Two unequal rooms joined by two doors

The hard box 0 < x < 18, 0 < y < 8 has a thin hard wall at x = 10, open for 0 < y < 1 and 4 < y < 7. Bound the lowest levels of the continuum −∇².

Bounds, including those on the lowest level's shift, are rounded outwards (lower ones down, upper ones up). Gaps, percentages and the shift come from the printed numbers.

Without the wall, the first levels are 97π²/5184 = 0.1847 and 145π²/5184 = 0.2761. With the doors shut, the first is 41π²/1600 = 0.2529086. At energy E, the mode sin qy with q = mπ/8 has κ = √(q² − E), and with unit value at the wall and zero at both ends, its slope drops there by D = κ(coth 10κ + coth 8κ).

Weinstein's method lowers the levels by relaxing ψ = 0 on the wall to the single condition ∫gψ dy = 0. Take g = 1 on (1, 1.25), 3 on (1.25, 3.75), 12 on (3.75, 4), 7 on (7, 7.25) and 1 on (7.25, 8), so that G = ∫g sin qy dy = [cos(q) + 2 cos(5q/4) + 9 cos(15q/4) − 12 cos(4q) + 7 cos(7q) − 6 cos(29q/4) − cos(8q)]/q. At E = 0.243:

m | κ | D | G | G²/D ≤
1 | 0.297972i | −2.1396 | 9.7896 | −44.79
2 | 0.6114 | 1.223 | 5.032 | 20.71
3 | 1.070 | 2.140 | 0.080 | 0.01
4 | 1.4914 | 2.983 | −4.932 | 8.16
5 | 1.9006 | 3.801 | 3.352 | 2.96
6 | 2.304 | 4.608 | −1.244 | 0.34
7 | 2.7043 | 5.409 | −1.422 | 0.38
8 | 3.1027 | 6.205 | −3.758 | 2.28
9 | 3.4997 | 6.999 | 2.158 | 0.67
10 | 3.896 | 7.792 | 1.685 | 0.37

The later terms add at most 5.65, for a total of at most −3.26. A negative total means that the constraint removes the one level below E, so λ₁ ≥ 0.243. From above, let ψ solve −∇²ψ = Eψ in each room. Across the doors it is piecewise linear, with 0 at the ends and 0 at 0.5, 5 at 4.5, 6 at 5.5 and 4 at 6.5. Its transform is F = [−10 sin(4q) + 9 sin(9q/2) + 3 sin(11q/2) + 6 sin(13q/2) − 8 sin(7q)]/q². At E = 0.246:

m | κ | D | F | F²D ≤
1 | 0.302964i | −3.042 | 10.333 | −324.7
2 | 0.6090 | 1.218 | −9.8925 | 119.2
3 | 1.0686 | 2.137 | 1.150 | 2.9
4 | 1.4904 | 2.981 | 4.962 | 73.4
5 | 1.900 | 3.800 | −3.674 | 51.3
6 | 2.3034 | 4.607 | 0.142 | 0.1
7 | 2.704 | 5.408 | 0.246 | 0.4
8 | 3.102 | 6.204 | 1.216 | 9.2
9 | 3.4993 | 6.999 | −0.962 | 6.5
10 | 3.8955 | 7.791 | −0.683 | 3.7

The later terms add at most 34.4, for a total of at most −23.6. This has the sign of ∫|∇ψ|² − Eψ², so λ₁ ≤ 0.246. With several functions of each kind the sums become matrices, whose negative eigenvalues count the levels. The first row below starts afresh, with a constant g on each piece of wall and a single hat function in each door, and later rows subdivide these, most finely near the wall's tips.

functions g, ψ | λ₁ | λ₂ | λ₃ | λ₄ | λ₁'s gap/shift | time
2, 2 | 0.2396 to 0.2474 | 0.2917 to 0.2995 | 0.491 to 0.524 | 0.655 to 0.695 | 93% | 80 ms
9, 7 | 0.24412 to 0.24502 | 0.2958 to 0.2968 | 0.5104 to 0.5142 | 0.6780 to 0.6827 | 11% | 0.2 s
18, 16 | 0.24443 to 0.24467 | 0.2961 to 0.2964 | 0.5117 to 0.5127 | 0.6796 to 0.6809 | 2.9% | 0.3 s
37, 35 | 0.244535 to 0.244555 | 0.2962 to 0.2963 | 0.5121 to 0.5123 | 0.6801 to 0.6803 | 0.24% | 0.7 s

The shift of λ₁ from the shut room is 0.008353 to 0.008374, and the table divides by the first. That is 12% of what removing the wall would give, with 50% of it open.